N-representability conditions beyond T1 and T2: 5 electrons in 5 orbitals of the propargyl radical with its C1–C2 bond stretched to 2.70 Å

The propargyl radical (C₃H₃, SMILES C#C[CH2], with its heavy atoms numbered from the left), with its C1–C2 bond stretched from 1.22 to 2.70 Å. It lies in the yz plane. We keep 5 electrons in 5 localized ROHF/cc-pVDZ orbitals of the doublet, and freeze the other 16. Filled in the mean field: 1 = sp(C2), 2 = py(C1). Half filled: 3 = px(C1). Empty: 4 = py(C2), 5 = sp(C1).

H = Σ h_pq E_pq + ½ Σ (pq|rs)(E_pq E_rs − δ_qr E_ps), where E_pq = a_p†a_q + b_p†b_q, and a and b annihilate up and down electrons. Our bounds are for this finite model, defined by these rounded integrals, with h_pq = h_qp, (pq|rs) = (qp|rs) = (rs|pq) and all others zero. All energies are in millihartree.
h11 = −1872, h22 = −1743, h33 = −1766, h44 = −1422, h55 = −1928, h15 = −84, h24 = 30
(11|11) = 607, (11|22) = 237, (11|33) = 235, (11|44) = 531, (11|55) = 323, (22|22) = 523, (22|33) = 485, (22|44) = 195, (22|55) = 509, (33|33) = 555, (33|44) = 190, (33|55) = 524, (44|44) = 602, (44|55) = 255, (55|55) = 666
(12|12) = 4, (13|13) = 3, (14|14) = 82, (15|15) = 47, (23|23) = 27, (24|24) = 9, (25|25) = 35, (35|35) = 37, (45|45) = 6
(11|15) = −88, (11|24) = 29, (22|15) = 61, (22|24) = −42, (33|15) = 64, (33|24) = −38, (44|15) = −87, (44|24) = 38, (55|15) = 75, (55|24) = −33
(12|14) = 11, (12|25) = 9, (12|45) = −3, (13|35) = 9, (14|25) = 1, (14|45) = −21, (15|24) = −15, (23|34) = −3, (25|45) = −4

We want a narrow window on the energy E of the lowest doublet. What should we reach for if even the three-index conditions T1 and T2 aren't enough? The variational 2-RDM (two-electron reduced density matrix) lower bound, or bootstrap, is a semidefinite program. Its unknowns are the one- and two-body moments (expectation values), and it minimizes ⟨H⟩ under conditions that the true state meets. The moments that it finds, the minimizer, need not be those of any state. They can be taken real, and averaged over spin rotations and the changes of orbitals' signs that leave H unchanged. For an open shell, averaging over rotations makes the program smaller but the bound weaker. We start with the sum rules ⟨N⟩ = 5, ⟨E_pq N⟩ = 5⟨E_pq⟩ and ⟨S²⟩ = ¾, and with ⟨O†O⟩ ≥ 0 for every O that removes two electrons (the P condition), adds two (Q) or moves one (G). Once we have added the three-index conditions, we set a target for the gap. At each step we try several further conditions, and keep the cheapest that meets the target, or else the cheapest that gains at least three quarters as much as the best.

For orbital 1, say, n1 = E11, m1 = 2 − n1, S1 is its spin, and s1 projects on single occupation. A configuration lists the number of electrons in each orbital. The upper bound comes from a trial state, here the lowest doublet eigenvector, at −5570.797. Its main configurations, with their weights rounded down, are 11111 45.4%, 22100 25.5%, 21110 24.7%, 12101 1.6%, 20102 1.1%, 01112 0.59%. Numbers are computed in floating point unless they are called proved. Proved bounds are rounded outwards. Unproved energies and gains can be off by 1 in their last digit, as we round them so that they add up. Working uses the printed numbers, an expectation value given without working uses the unrounded moments, and a 0 may be a small number rounded.

P, Q and G give −5606.821, which leaves a gap of 36.024. We show a few of the moments, rounded, in units of 10⁻³. We mostly pick ones that differ a lot from the trial state's, or that a test below depends on.
moment | meaning | trial state | minimizer
m1 | holes in sp(C2) | 493 | 364
m2 | holes in py(C1) | 739 | 870
n4 | electrons in py(C2) | 721 | 549
n5 | electrons in sp(C1) | 511 | 654
S1·S4 | spin correlation of sp(C2) and py(C2) | 113 | 75
E41² | a pair from sp(C2) to py(C2) | −56 | −166
E51² | a pair from sp(C2) to sp(C1) | −110 | −168
Against the trial state, the minimizer changes the terms of H that move no electrons by −51.88. Among the others, it saves most on moving a pair from sp(C2) to py(C2) (−8.99).

Erdahl's T1 condition is ⟨O†O + OO†⟩ ≥ 0 for any sum O of products of three annihilators. The three-body terms cancel. T2 is like T1, but for products of a creator followed by two annihilators. The negative eigenvalues of the whole T1 matrix, over spin orbitals, add up to −877 in those units, with most weight on products of the orbitals 145 (27%), 124 (15%), 224 (9%) and 335 (8%). Those of T2 add up to −3121, led by 4†24 (9%), 4†34 (9%), 3†14 (8%) and 1†15 (7%).

To find the numbered tests, we scan thousands of simple inequalities at the minimizer, and pick a few that it breaks, favouring short ones with a large estimated gain.

(1) While py(C2) holds one electron, the other orbitals have spin 0 or 1, to make ½ in all. Then S4·S = ½(S² + S4² − (S − S4)²) is ¾ or −¼. So S4·S ≥ −¼ s4.
⟨S4·S⟩ = ⟨¾ s4 + S1·S4 + S2·S4 + S3·S4 + S4·S5⟩ = ¾(505) + 75 + (−345) + (−333) + (−197) ≈ −421
⟨¼ s4 + S4·S⟩ = ¼(505) + (−421) ≈ −295, which is impossible. The trial state gives 2.8.

(2) Let T = S1 + S4, the spin of sp(C2) and py(C2), and R = S − T. They must couple to spin ½, so T·S = ½(S² + T² − R²) is 0 if T² = 0, and otherwise has these ranges: T² = ¾, −¼ to ¾; T² = 2, −½ to 1. So T² + 3 T·S ≥ 0.
⟨T²⟩ = ⟨¾ s1 + ¾ s4 + 2 S1·S4⟩ = ¾(293) + ¾(505) + 2(75) = 748.5
⟨T·R⟩ = ⟨S1·S2 + S1·S3 + S1·S5 + S2·S4 + S3·S4 + S4·S5⟩ = −145 + (−177) + (−203) + (−345) + (−333) + (−197) = −1400
With T·S = T² + T·R, ⟨T² + 3 T·S⟩ = ⟨4 T² + 3 T·R⟩ = 4(748.5) + 3(−1400) = −1206, which is impossible. The trial state gives 251.

T2′ extends T2 by letting each of its two squares add its own single annihilators, on any of the same orbitals, to O.
Adding all of T1, which costs 875, leaves 18.765. Adding all of T2′ as well, which costs 10455, leaves 2.186.

Step 1. Together they give −5572.983, which leaves a gap of 2.186. We set a target of 0.07. The unit is now 10⁻⁴.
moment | meaning | trial state | minimizer
m1 | holes in sp(C2) | 4928 | 4468
n4 | electrons in py(C2) | 7208 | 6414
s3 | px(C1) singly occupied | 10000 | 9816
S1·S4 | spin correlation of sp(C2) and py(C2) | 1126 | 1001
E41² | a pair from sp(C2) to py(C2) | −564 | −824
Against the trial state, the minimizer changes the terms of H that move no electrons by −15.37. Among the others, it saves most on moving a pair from sp(C2) to py(C2) (−2.13), then a pair from py(C1) to sp(C1) (−0.79).

(3) While py(C2) holds one electron, the other orbitals have spin 0 or 1, to make ½ in all. Then S4·S = ½(S² + S4² − (S − S4)²) is ¾ or −¼. So S4·S ≥ −¼ s4.
⟨S4·S⟩ = ⟨¾ s4 + S1·S4 + S2·S4 + S3·S4 + S4·S5⟩ = ¾(6267) + 1001 + (−3038) + (−2752) + (−1735) ≈ −1824
⟨¼ s4 + S4·S⟩ = ¼(6267) + (−1824) ≈ −257, which is impossible. The trial state gives 28.3.

(4) The spin of sp(C2) can't pair fully with py(C1), px(C1) and sp(C1) at once. They have spin j ≤ 3/2, and its product with a spin ½ is at least −(j + 1)/2. So S1·(S2 + S3 + S5) ≥ −(5/4) s1.
⟨(5/4) s1 + S1·S2 + S1·S3 + S1·S5⟩ = (5/4)(4234) + (−1552) + (−1762) + (−2120) = −141.5, which is impossible. The trial state gives 114.

We can ask that a few orbitals have a positive reduced density matrix, with only the electron numbers and spins that the other orbitals can complete. Its higher moments are new unknowns, shared with any other condition on those orbitals. Three-positivity is ⟨O†O⟩ ≥ 0 for every O with terms of degree one and three, with the three-body moments as new unknowns.
A condition's cost is its number of Lagrange multipliers: one for an equation or inequality, and r(r + 1)/2 for each spin block with r rows, which makes 1000 for P, Q and G. Its least eigenvalue is that of its matrix at the current minimizer, in the moments' units, with a row for each distinct product of operators. Its gain is the rise in the bound when we add it and solve again. A density matrix has a row for each allowed state. Higher moments are chosen to make the least eigenvalue as large as possible, even where kept conditions share them.
To search for good orbitals for a type and size of condition, we find its least eigenvalue on up to 20 sets, and try those where it is lowest. Other candidates may just take the orbitals of a numbered test.
condition | cost | least eigenvalue | gain
(3) alone | 1 | – | 0.924
(4) for every choice of orbitals | 20 | – | 0.280
density matrix of {1,3,5} | 103 | −3.0 | 0.014
density matrix of {1,2,3,5} | 750 | −13 | 1.307
density matrix of {1,3,4,5} | 750 | −1.3 | 0.045
density matrix of {2,3,4,5} | 750 | −10 | 1.124
density matrices of all triples | 1030 | −3.0 | 0.071
three-positivity on {1,2,3,5} | 5732 | −44 | 0.768
We keep the density matrix of {1,2,3,5}, and the gap falls to 0.879.

Step 2.
moment | meaning | trial state | minimizer
n4 | electrons in py(C2) | 7208 | 7051
S2·S4 | spin correlation of py(C1) and py(C2) | −3326 | −3428
S3·S4 | spin correlation of px(C1) and py(C2) | −2959 | −2675
E41² | a pair from sp(C2) to py(C2) | −564 | −603
E51E42 | electrons from sp(C2) to sp(C1) and from py(C1) to py(C2) | 5131 | 5508

The Brillouin conditions are ⟨[H, E_pq]⟩ = 0, which holds in any eigenstate.
condition | cost | least eigenvalue | gain
Brillouin conditions | 10 | – | 0.000
density matrix of {1,2,4} | 103 | −0.02 | 0.015
density matrix of {1,2,4,5} | 750 | −0.58 | 0.524
density matrix of {1,3,4,5} | 750 | −0.46 | 0.267
density matrix of {2,3,4,5} | 750 | −0.63 | 0.225
three-positivity on {1,2,4,5} | 5732 | −8.8 | 0.481
The last addition has raised the gain of the density matrix of {1,3,4,5} from 0.045 to 0.267. We keep the density matrix of {1,2,4,5}, and the gap falls to 0.355.

Step 3.
moment | meaning | trial state | minimizer
S1·S3 | spin correlation of sp(C2) and px(C1) | −1699 | −1614
S2·S4 | spin correlation of py(C1) and py(C2) | −3326 | −3446
S3·S4 | spin correlation of px(C1) and py(C2) | −2959 | −2696
E41² | a pair from sp(C2) to py(C2) | −564 | −595
E51E42 | electrons from sp(C2) to sp(C1) and from py(C1) to py(C2) | 5131 | 5331

condition | cost | least eigenvalue | gain
density matrix of {3,4,5} | 103 | 0 | 0.000
density matrix of {1,2,3,4} | 750 | −0.14 | 0.151
density matrix of {1,3,4,5} | 750 | −0.48 | 0.279
density matrix of {2,3,4,5} | 750 | −0.54 | 0.335
three-positivity on {1,2,4,5} | 5732 | 0 | 0.000
three-positivity on {1,3,4,5} | 5732 | 0 | 0.000
The last addition has raised the gain of the density matrix of {2,3,4,5} from 0.225 to 0.335. We keep the density matrix of {2,3,4,5}, and the gap falls to 0.020.

These three additions cost 2250, and meet the target. Leaving out each addition in turn would lose 0.271, 0.634 and 0.335. With our additions but without T2′, the gap would be 0.055. For the member of the multiplet with Sz = S, which S₊ annihilates, instead of the average over rotations, P, Q, G, T1 and T2′ alone would leave 0.207.

For the conditions that we kept, the Lagrange multipliers write H as a constant plus terms with nonnegative expectation values (a sum-of-squares certificate, too long to print). Rounding them and the trial state, checking in exact arithmetic and rounding the result outwards proves −5570.818 ≤ E ≤ −5570.797.
Evaluating the certificate in the trial state shows where the remaining gap is, rounded so as to add up: 0.017 in all of T2′, 0.001 in the density matrix of {1,2,3,5}, 0.001 in the density matrix of {1,2,4,5} and 0.001 in the density matrix of {2,3,4,5}. The other conditions have under 0.001 each.